A ladder of bounds on the lowest ¹Σ⁺, ³Σ⁺ and ³Π levels of LiHeH⁴⁺ (line with spacings R and 2R, R = 1.25 bohr)

Two electrons move in the continuum around fixed nuclei: H, He and Li lie on a line in that order, with spacings R and 2R, where R = 1.25. In atomic units Ĥ = h₁ + h₂ + 1/r₁₂, with h = −∇²/2 − 1/r_H − 2/r_He − 3/r_Li. Energies omit the nuclear repulsion, 2/1.25 + 6/2.5 + 3/3.75 = 4.8. The point group is C∞v, of whose rotations about the z axis only multiples of 45° are used to sort the states. In each of the sectors ¹Σ⁺ (totally symmetric), ³Σ⁺ and ³Π (transforming like x), the levels are E₀ ≤ E₁ ≤ …, with each multiplet counted once. Enclose E₀.

Bounds are rounded outwards (lower ones and ρ down, upper ones up). Percentage gaps come from the printed numbers.

The simplest bound unites the centres. With the hydrogen-like g_A = −∇²/2 − 6/r_A, h = (1/6)g_H + (1/3)g_He + (1/2)g_Li, so dropping the repulsion and filling each g's shells gives at least −36 for singlets (1s²) and −22.5 for triplets (1s 2s). The states of h below −1 are counted by the eigenvalues above 1 of its Birman–Schwinger kernel. Expanding that in 1950 Sturmians, with a bound on the rest, shows that eigenvalue number 24 is at most 0.962, so there are only 23: 9×σ + 5×π + 2×δ. Gaussian orbitals |i⟩ approximate those, and 4×σ + 2×π more allow for correlation. Bounds on their residuals prove h ≥ Σ eᵢ|i⟩⟨i| − 1(1 − P), where P projects on all 31. These are the main ones used below, with their radius about the centre of charge, their mean inverse distance from each kind of centre (which shows where they sit) and their e:

orbital | √⟨r²⟩ | ⟨1/r_H⟩ | ⟨1/r_He⟩ | ⟨1/r_Li⟩ | e
1σ | 1.55 | 0.27 | 0.40 | 2.99 | −5.572
2σ | 1.36 | 0.83 | 2.01 | 0.41 | −4.001
3σ | 1.76 | 0.77 | 0.72 | 0.65 | −2.508
1π | 1.92 | 0.35 | 0.51 | 0.66 | −2.224
4σ | 2.4 | 0.83 | 0.85 | 0.46 | −2.048
5σ | 2.7 | 0.26 | 0.33 | 0.79 | −1.914
2π | 2.3 | 0.48 | 0.59 | 0.52 | −1.846
3π | 3.3 | 0.39 | 0.40 | 0.37 | −1.255
4π | 3.4 | 0.31 | 0.35 | 0.38 | −1.212

¹Σ⁺ has 13·14/2 (σ⊗σ) + 7·8/2 (π⊗π) + 2·3/2 (δ⊗δ) = 122 configurations. ³Σ⁺ has 13·12/2 (σ⊗σ) + 7·6/2 (π⊗π) + 2·1/2 (δ⊗δ) = 100 configurations. ³Π has 13·7 (σ⊗π) + 7·2 (π⊗δ) = 105 configurations. Without repulsion a configuration has its bare energy, the sum of its e. A state with an electron outside P is only known to lie above −5.572 − 1 = −6.572, a ceiling on every bound from these orbitals. Bazley's projection restores part of the repulsion: by Cauchy–Schwarz, 1/r₁₂ is at least the operator that is (Q r₁₂ Q)⁻¹ on a set Q of configurations and 0 elsewhere, so that replacement lowers every level.

Alone in Q, a configuration is lifted by 1/⟨r₁₂⟩, which is less than its true ⟨1/r₁₂⟩, while the others stay at their bare energies. The lowest few are:

sector | configuration | bare | ⟨r₁₂⟩ | bare + 1/⟨r₁₂⟩ | ⟨1/r₁₂⟩
¹Σ⁺ | (1σ)² | −5.572 − 5.572 = −11.144 | 0.7328 | −9.78 | 1.87
¹Σ⁺ | 1σ 2σ | −5.572 − 4.001 = −9.573 | 2.626 | −9.19 | 0.412
¹Σ⁺ | 1σ 3σ | −5.572 − 2.508 = −8.080 | 2.316 | −7.65 | 0.647
¹Σ⁺ | (2σ)² | −4.001 − 4.001 = −8.002 | 1.076 | −7.07 | 1.26
³Σ⁺ | 1σ 2σ | −5.572 − 4.001 = −9.573 | 2.634 | −9.19 | 0.404
³Σ⁺ | 1σ 3σ | −5.572 − 2.508 = −8.080 | 2.374 | −7.66 | 0.549
³Σ⁺ | 1σ 4σ | −5.572 − 2.048 = −7.620 | 3.138 | −7.30 | 0.403
³Σ⁺ | 1σ 5σ | −5.572 − 1.914 = −7.486 | 1.887 | −6.96 | 0.651
³Π | 1σ 1π | −5.572 − 2.224 = −7.796 | 2.004 | −7.30 | 0.611
³Π | 1σ 2π | −5.572 − 1.846 = −7.418 | 2.672 | −7.04 | 0.481
³Π | 1σ 3π | −5.572 − 1.255 = −6.827 | 3.427 | −6.54 | 0.370
³Π | 1σ 4π | −5.572 − 1.212 = −6.784 | 3.430 | −6.49 | 0.362

With Q made of all configurations of the lowest orbitals (26 s in all), each sector's first two levels are bounded as follows:

orbitals | size of Q in ¹Σ⁺ | E₀ ≥ | E₁ ≥ | size of Q in ³Σ⁺ | E₀ ≥ | E₁ ≥ | size of Q in ³Π | E₀ ≥ | E₁ ≥
1 | 1 | −9.780 | −9.573 | 0 | −9.573 | −8.080 | 0 | −7.796 | −7.418
2 | 3 | −9.779 | −9.189 | 1 | −9.194 | −8.080 | 0 | −7.796 | −7.418
3 | 6 | −9.768 | −9.176 | 3 | −9.184 | −7.644 | 0 | −7.796 | −7.418
5 | 7 | −9.766 | −9.176 | 3 | −9.184 | −7.644 | 3 | −7.418 | −7.297
7 | 16 | −9.738 | −9.175 | 10 | −9.182 | −7.637 | 5 | −7.418 | −7.295
12 | 25 | −9.727 | −9.173 | 16 | −9.181 | −7.630 | 14 | −7.307 | −6.964
23 | 63 | −9.719 | −9.172 | 47 | −9.180 | −7.626 | 55 | −7.299 | −6.948
27 | 90 | −9.683 | −9.170 | 71 | −9.179 | −7.623 | 78 | −7.296 | −6.945
31 | 122 | −9.585 | −9.165 | 100 | −9.177 | −7.618 | 105 | −7.291 | −6.928

For a normalized ψ of K symmetrized correlated Gaussians, λ = ⟨Ĥ⟩ is an upper bound and r = (Ĥ − λ)ψ is the residual. If λ < ρ ≤ E₁, then (Ĥ − E₀)(Ĥ − ρ) ≥ 0, which gives Temple's E₀ ≥ λ − ‖r‖²/(ρ − λ). Even with half its kinetic energy, h is certified to stay above −11.9. So with T the electrons' kinetic energy and any s > 0, Ĥ + c ≥ (T + s)/2 for c = 23.8 + s/2. Dividing the product by Ĥ + c discounts the residual's short wavelengths, and gives the weighted bound E₀ ≥ λ − μ(ρ + c)/(ρ − λ) for a certified μ ≥ 2⟨r|(T + s)⁻¹|r⟩. Both norms are rounded up far enough to cover the rounding of λ.

¹Σ⁺ has ρ = −9.165, s = 5 and c = 26.3:

K | λ | ‖r‖² | μ | Temple's bound | weighted bound | seconds
4 | −9.382 | 23.1 | 0.110 | −115.9 | −18.068 | 0.1
8 | −9.422 | 13.2 | 0.0291 | −60.8 | −11.363 | 0.3
16 | −9.438 | 9.04 | 0.0130 | −42.6 | −10.254 | 0.6
32 | −9.443 | 4.11 | 0.00170 | −24.3 | −9.548 | 1.3
64 | −9.44452 | 1.91 | 0.000161 | −16.28 | −9.45439 | 3.6
128 | −9.444585 | 0.541 | 1.13×10⁻⁵ | −11.38 | −9.445278 | 10
256 | −9.4445892 | 0.333 | 1.19×10⁻⁶ | −10.64 | −9.4446622 | 38

In the last row ρ − λ = 0.2795892, so the weighted bound subtracts 1.19×10⁻⁶·17.135/0.2795892 ≤ 0.0000730.

³Σ⁺ has ρ = −7.618, s = 5 and c = 26.3:

K | λ | ‖r‖² | μ | Temple's bound | weighted bound | seconds
4 | −9.053 | 21.2 | 0.196 | −23.9 | −11.605 | 0.1
8 | −9.142 | 14.4 | 0.0606 | −18.60 | −9.885 | 0.3
16 | −9.1675 | 8.52 | 0.0136 | −14.67 | −9.3315 | 0.7
32 | −9.1728 | 3.84 | 0.00170 | −11.65 | −9.1933 | 1.6
64 | −9.17358 | 1.26 | 0.000146 | −9.984 | −9.17534 | 4.2
128 | −9.173638 | 0.578 | 1.21×10⁻⁵ | −9.546 | −9.173784 | 11
256 | −9.1736426 | 0.264 | 1.52×10⁻⁶ | −9.344 | −9.1736609 | 37

In the last row ρ − λ = 1.5556426, so the weighted bound subtracts 1.52×10⁻⁶·18.682/1.5556426 ≤ 0.0000183.

³Π has ρ = −6.928, s = 5 and c = 26.3 (its Gaussians also reach ³Φ, which Bazley's bound puts above −6.572):

K | λ | ‖r‖² | μ | Temple's bound | weighted bound | seconds
4 | −7.201 | 16.5 | 0.0949 | −67.7 | −13.936 | 0.2
8 | −7.258 | 10.5 | 0.0376 | −39.1 | −9.466 | 0.5
16 | −7.278 | 6.20 | 0.00955 | −25.0 | −7.807 | 1.2
32 | −7.2828 | 3.25 | 0.00165 | −16.45 | −7.3729 | 2.5
64 | −7.2835 | 1.17 | 0.000239 | −10.58 | −7.2966 | 6.0
128 | −7.28362 | 0.651 | 5.23×10⁻⁵ | −9.12 | −7.28647 | 17
256 | −7.283643 | 0.459 | 1.81×10⁻⁵ | −8.58 | −7.284629 | 54

In the last row ρ − λ = 0.355643, so the weighted bound subtracts 1.81×10⁻⁵·19.372/0.355643 ≤ 0.000986.

Here are the lower bounds together. In brackets is each one's gap to the best upper bound, relative to the ionization energy (the ion's ground energy, from a separate trial function, less this level's upper bound: −5.572 + 9.444 = 3.872 for ¹Σ⁺, −5.572 + 9.173 = 3.601 for ³Σ⁺, −5.572 + 7.283 = 1.711 for ³Π).

method | ¹Σ⁺ | ³Σ⁺ | ³Π
united centres | −36 (686%) | −22.5 (370%) | −22.5 (889%)
bare | −11.144 (44%) | −9.573 (11%) | −7.796 (30%)
Bazley, one configuration | −9.780 (8.7%) | −9.194 (0.57%) | −7.418 (7.9%)
Bazley, 31 orbitals | −9.585 (3.6%) | −9.177 (0.093%) | −7.291 (0.43%)
Temple | −10.64 (31%) | −9.344 (4.7%) | −8.58 (76%)
weighted | −9.4446622 (0.0019%) | −9.1736609 (0.00051%) | −7.284629 (0.058%)
E₀ ∈ | [−9.4446622, −9.4445892] | [−9.1736609, −9.1736426] | [−7.284629, −7.283643]

³Σ⁺ − ¹Σ⁺ is in [0.2709283, 0.2710196], and the first row whose bound on ³Σ⁺ proves that order is "Bazley, one configuration". ³Π − ¹Σ⁺ is in [2.1599602, 2.1610192], and the first row whose bound on ³Π proves that order is "bare". Adding 4.8 for the centres puts ¹Σ⁺ above −4.645, at least 2.577 above separated ground-state Li⁺ + He²⁺ + H⁺ (at most −(3 − 5/16)² ≤ −7.222, by a screened 1s² trial function). Adding 4.8 for the centres puts ³Σ⁺ above −4.374, at least 2.126 above separated ground-state Li²⁺ + He⁺ + H⁺ (−9/2 − 2 = −6.5). The lowest triplet is ³Σ⁺, as the same methods give ³Π ≥ −7.284629, ³Δ ≥ −6.623 and at least −6.572 in every other sector. The last trial functions have these means, which are not bounds (Σ runs over the electrons, and equivalent centres are averaged):

state | kinetic energy | r₁₂ | 1/r₁₂ | Σ1/r_H | Σ1/r_He | Σ1/r_Li
¹Σ⁺ | 7.094 | 0.978 | 1.478 | 0.571 | 0.909 | 5.209
³Σ⁺ | 6.564 | 2.69 | 0.393 | 1.130 | 2.412 | 3.392
³Π | 5.373 | 2.71 | 0.429 | 0.740 | 1.033 | 3.426